A local average in the hard-core lattice gas on a two-dimensional net with coordination 6

The infinite net has sites A, B and C in each cell (x,y). The bonds are A–A(0,1), A–B, A–B(−1,0), A–C, A–C(0,−1), B–B(0,1), B–C, B–C(0,−1), C–C(0,1) and their translates, where a bare letter means cell 0. Each site holds n = 0 or 1 particles. The Boltzmann weight has a factor (1 − nᵢnⱼ) for each bond and (1/2)^nᵢ for each site. Bound ⟨nᵢ⟩ on site C, averaged over the lattice's symmetries, in any periodic Gibbs state.

Bounds are rounded outwards (lower ones down, upper ones up), and the gaps between them come from the printed numbers.

Averaging over lattice symmetries keeps a state Gibbs. In a Gibbs state any finite set of free sites has Boltzmann probabilities given its boundary (the Dobrushin–Lanford–Ruelle equations), but the boundary's distribution is unknown. So any quantity's average lies between its least and greatest conditional mean, and terms that average to zero by symmetry may be added to it first. The tables give these conditional means, with one boundary state for each distinct row of means, and in each ⟨X⟩ is the wanted average. Boundary states that break an exclusion, or leave the free sites no allowed state, cannot occur and are left out.

Let site 0 = C be free, with the boundary 1 = A, 2 = A(0,1), 3 = B, 4 = B(0,1), 5 = C(0,1), 6 = C(0,−1). Take X = n₀ and Y = (n₅ + n₆)/2. By symmetry ⟨X⟩ = ⟨Y⟩.
boundary | odds 0:1 | X | Y | X − (X − Y) | X − (1/4)(X − Y)
000000 | 2:1 | 1/3 | 0 | 0 | 1/4
000001 | 1:0 | 0 | 1/2 | 0.500 | 0.125
000011 | 1:0 | 0 | 1 | 1.000 | 1/4
000100 | 1:0 | 0 | 0 | 0 | 0
X − (X − Y) is least at 000000 and 000100, so ⟨X⟩ ≥ 0. X − (1/4)(X − Y) is greatest at 000000 and 000011, so ⟨X⟩ ≤ 1/4.

Let sites 0 = C and 1 = C(0,1) be free, with the boundary 2 = A, 3 = A(0,1), 4 = B, 5 = B(0,1), 6 = C(0,−1), 7 = A(0,2), 8 = B(0,2), 9 = C(0,2). Take X = (n₀ + n₁)/2 and Y = (n₆ + n₉)/2. By symmetry ⟨X⟩ = ⟨Y⟩.
boundary | odds 00:01:10 | X | Y | X − (X − Y) | X − (1/7)(X − Y)
00000000 | 2:1:1 | 1/4 | 0 | 0 | 3/14
00000001 | 2:0:1 | 1/6 | 1/2 | 0.500 | 3/14
00000010 | 2:0:1 | 1/6 | 0 | 0 | 0.143
00001001 | 1:0:0 | 0 | 1 | 1.000 | 0.143
00001010 | 1:0:0 | 0 | 1/2 | 0.500 | 0.071
00010000 | 1:0:0 | 0 | 0 | 0 | 0
X − (X − Y) is least at 00000000, 00000010 and 00010000, so ⟨X⟩ ≥ 0. X − (1/7)(X − Y) is greatest at 00000000 and 00000001, so ⟨X⟩ ≤ 3/14.

Using every such identity gives a linear program for the boundary states' probabilities. Each row below adds one set of free sites, which replaces any that it contains. Gaps are relative to |⟨nᵢ⟩|, which is 0.125 at the last row's midpoint.
region added | unknowns | ⟨nᵢ⟩ ≥ | ⟨nᵢ⟩ ≤ | gap | time
each single site | 22 | 0.058 | 0.188 | 104% | 0.01 s
C(0,−1), A | 36 | 0.099 | 0.139 | 32% | 0.02 s
C, C(0,1) | 49 | 0.099 | 0.135 | 29% | 0.03 s
A, B | 70 | 0.099 | 0.135 | 29% | 0.04 s
C(0,−1), A, C | 53 | 0.099 | 0.135 | 29% | 0.02 s
A, C, A(0,1) | 86 | 0.110 | 0.134 | 19% | 0.04 s
C(0,−1), A, B, C | 57 | 0.111 | 0.134 | 18% | 0.02 s
C(0,−1), A, B, C, A(0,1) | 120 | 0.1191 | 0.1291 | 8.0% | 0.04 s
C(0,−1), A, B, C, A(0,1), C(0,1) | 168 | 0.1199 | 0.1291 | 7.4% | 0.08 s
C(0,−1), A, B, C, A(0,1), B(0,1), C(0,1) | 43 | 0.1199 | 0.1291 | 7.4% | 0.02 s

In row 10, the range is [0.0799, 0.3334] from one region and its own symmetries alone, [0.1133, 0.1313] with identities between single sites and [0.1199, 0.1291] with those between pairs. With the weight (1/2)^(nᵢ) changed to w^(nᵢ), row 10 gives [0.0875, 0.0893] at w = 1/5, [0.1071, 0.1116] at w = 1/3, [0.1266, 0.1410] at w = 2/3 and [0.1294, 0.1483] at w = 4/5.